Zero-point energy of ClCdBr with the exact kinetic energy

In ClCdBr, let ρ₁ and ρ₂ be the vectors from the central Cd to Cl and Br, in units of 2.289 and 2.417 Å, and θ the angle between them. Put uᵢ = 1/|ρᵢ|, zᵢ = 1 − uᵢ and d = cos θ + 1. With the commonest isotopes and the centre of mass removed, in cm⁻¹,

H = −0.09201∇₁² − 0.03656∇₂² − (0.1681∇₁ + 0.1592∇₂)² + V₁ + V₂ + (0.09201u₁² + 0.03656u₂²)(92300d − 22200d²) + W,
V₁ = 278000z₁² − 353000z₁³ + 10000000z₁⁶,
V₂ = 273000z₂² − 437000z₂³ + 30000000z₂⁶,
W = −2600z₁z₂.

The potential was fitted to B3LYP/def2-TZVPP gradients near equilibrium, except for the sixth powers, which were added to keep each Vᵢ above most of its quadratic term. The bend had its last coefficient reduced in size, to leave it one minimum. The rounded numbers define H. Bound the lowest of its levels E₀ ≤ E₁ ≤ … with zero angular momentum. All claims are about this model, not about experiment.

Bounds, including any figure marked "at least", are rounded outwards (lower ones down, upper ones up), and the coefficients of inequalities in the safe direction. Gaps and percentages come from the printed bounds.

Three steps lead to a solvable operator below H. The term with the sum of gradients is the central Cd atom's kinetic energy, which is nonnegative and is dropped. By Sturm's theorem V₁ ≥ 223000z₁² and V₂ ≥ 222000z₂². And completing squares, −2600z₁z₂ ≥ −1030z₁² − 1650z₂².

At zero angular momentum ψ depends only on the lengths ρᵢ and on c = cos θ, and on ρ₁ρ₂ψ each −∇ᵢ² acts as −∂²/∂ρᵢ² + uᵢ²L², with L² = −∂_c(1 − c²)∂_c. What is left therefore separates, since both bonds see the same angular operator L² + 92300d − 22200d². Its lowest levels λ are at least 428.91, 1285.76 and 2140.16, as found in Legendre polynomials with the potential among high degrees replaced by its minimum.

Each bond is then a Kratzer problem k(−∂²/∂ρ² + λu²) + Dz², with levels D(1 − g/n²) for g = D/k and n = v + ½ + √(g + λ + ¼), v = 0, 1, …. For Cd–Cl, k = 0.09201 and D = 223000 − 1030 = 221970, so g ≈ 2412460 and the lowest has n − √g ≈ 0.638147 and an energy of at least 182.28. For Cd–Br, k = 0.03656 and D = 222000 − 1650 = 220350, so g ≈ 6027080 and the lowest has n − √g ≈ 0.587403 and an energy of at least 105.4. Adding the two bonds' energies at the same λ, for quanta (v₁, v₂, angular), gives E₀ ≥ 287.68 from (0, 0, 0), E₁ ≥ 397.69 from (0, 0, 1), E₂ ≥ 466.95 from (0, 1, 0) and E₃ ≥ 507.31 from (0, 0, 2) (300 ms).

That bound on E₀ is 95.5 under the best upper bound below, or 25% of E₀. In the best trial state below (uncertified), the central atom's kinetic energy accounts for 59.0 of it, the lowered stretching curves for 29.3 and the cross terms for 0.8; the other 6.4 is gained by relaxing the state.

Temple's inequality needs a bound on E₁ above E₀ ≈ 383.2, and 397.69 leaves a margin of only 14. Call the separable operator H₀. The levels of H₀ + t(H − H₀) rise with t, so a lower bound at one t holds at all larger t, and for H. If at some t a level's Ritz value is under the known bound on the next, Lehmann's method bounds that level and all lower ones from below. Starting from the separable state (0, 1, 0), with 520 functions (26 s):

t | known | Ritz value of the level beneath, at this t | new bounds
0.44 | E₂ ≥ 466.95 | 460.0 | E₁ ≥ 459.9

Now take ρ₁^1521.2 exp(−1520ρ₁) ρ₂^2101.4 exp(−2100ρ₂) (1 − cos θ)^318 times a polynomial in ρ₁, ρ₂ and cos θ. All integrals are rational multiples of its norm (3.3 s). The Ritz energy ε is an upper bound, and with E₁ ≥ 459.9 and the variance σ², Temple's lower bound is ε − σ²/(459.9 − ε), provided that the denominator is positive.

degree | functions | ε | σ² | Temple's bound | gap/E₀
0 | 1 | 386.9 | 2246 | 356.1 | 8.0%
2 | 10 | 383.3 | 91.94 | 382.0 | 0.34%
4 | 35 | 383.215 | 3.239 | 383.172 | 0.011%
6 | 84 | 383.2125 | 0.08520 | 383.2113 | 0.00031%
8 | 165 | 383.212428 | 0.001695 | 383.212405 | 6.0×10⁻⁶%
10 | 286 | 383.212428 | 2.639×10⁻⁵ | 383.212426 | 5.2×10⁻⁷%

So 383.212426 ≤ E₀ ≤ 383.212428 for ClCdBr. The harmonic frequencies of this H are 381.357, 237.028, 74.793 and 74.793, and half their sum, 383.9855, is too high by at least 0.77. The best state has ⟨z₁⟩ = 0.00146, ⟨z₂⟩ = 0.00113 and ⟨d⟩ = 0.0032, uncertified.

Gaps and ratios use the printed bounds unless stated. Intermediate decimals and uncertified values are each rounded from full precision, but the half sum and the gain from relaxing use the printed ones. The final lower bound is the row of degree 10.